Ground state of 8 logarithmic charges on the interval (0, 1) beside 2 fixed charges

8 classical unit charges move on the interval (0, 1), with the pair energy −ln|x − x′|. Each also has the energy U(x) = −(3/2) ln|x| − (3/2) ln|x − 1|, from a charge 3/2 fixed at 0 and a charge 3/2 fixed at 1. Find the lowest energy E₀, and how close small clusters come to it from below.

Bounds are rounded outwards (lower ones down, upper ones up). Gaps come from the printed bounds.

With the order fixed, every term is convex, so the energy lies above its tangent plane and a stationary point is that sector's minimum. Following Stieltjes, let y = Π(x − x_i). The force on x_i from the other mobile charges is y″/(2y′), and must equal U′ = −(3/2)/x − (3/2)/(x − 1). So (x² − x)y″ + (6x − 3)y′ vanishes at all 8 zeros of y, and is a multiple of y. The leading power fixes the factor as 104.

The operator acts as x ↦ 6x − 3, x² ↦ 14x² − 8x, x³ ↦ 24x³ − 15x², x⁴ ↦ 36x⁴ − 24x³, x⁵ ↦ 50x⁵ − 35x⁴, x⁶ ↦ 66x⁶ − 48x⁵, x⁷ ↦ 84x⁷ − 63x⁶, x⁸ ↦ 104x⁸ − 80x⁷. Matching powers from the top, each coefficient is the one before times −4, −63/38, −8/9, −35/68, −3/10, −1/6, −4/49, −3/104, so y is proportional to the shifted Jacobi polynomial 8398x⁸ − 33592x⁷ + 55692x⁶ − 49504x⁵ + 25480x⁴ − 7644x³ + 1274x² − 104x + 3, with zeros at 0.059, 0.154, 0.279, 0.424, 0.576, 0.721, 0.846, 0.941.

The energy needs only symmetric functions. The discriminant Π(x_i − x_j)² is 2⁶·3⁶·7⁷·13⁻⁷·17⁻¹¹·19⁻¹³, while |y(0)| = 2⁻¹·3·13⁻¹·17⁻¹·19⁻¹ and |y(1)| = 2⁻¹·3·13⁻¹·17⁻¹·19⁻¹. So
E₀ = −6 ln 3 − 3.5 ln 7 + 6.5 ln 13 + 8.5 ln 17 + 9.5 ln 19,
which lies between 55.324295 and 55.324296.

Cluster bounds, for comparison. Averaging over all subsets of m charges, E is 56/(m(m − 1)) times the mean energy of a subset in the weaker field tU, with t = (m − 1)/7. The same equation gives a subset's minimum. The last column is the gap per pair, relative to the unit coupling.
m | t | polynomial | best positions | minimum | factor | lower bound | gap
2 | 1/7 | 26x² − 26x + 3 | 0.133, 0.867 | 1.23501 | 28 | 34.580 | 74%
3 | 2/7 | 22x³ − 33x² + 13x − 1 | 0.101, 0.5, 0.899 | 4.71374 | 28/3 | 43.994 | 40%
4 | 3/7 | 689x⁴ − 1378x³ + 897x² − 208x + 12 | 0.085, 0.339, 0.661, 0.915 | 10.37041 | 14/3 | 48.395 | 25%
5 | 4/7 | 8614x⁵ − 21535x⁴ + 19470x³ − 7670x² + 1235x − 57 | 0.075, 0.257, 0.5, 0.743, 0.925 | 18.23998 | 14/5 | 51.071 | 15%
6 | 5/7 | 127348x⁶ − 382044x⁵ + 441610x⁴ − 246480x³ + 67860x² − 8294x + 319 | 0.068, 0.208, 0.397, 0.603, 0.792, 0.932 | 28.34563 | 28/15 | 52.911 | 8.6%
7 | 6/7 | … | 0.063, 0.176, 0.328, 0.5, 0.672, 0.824, 0.937 | 40.70323 | 4/3 | 54.270 | 3.8%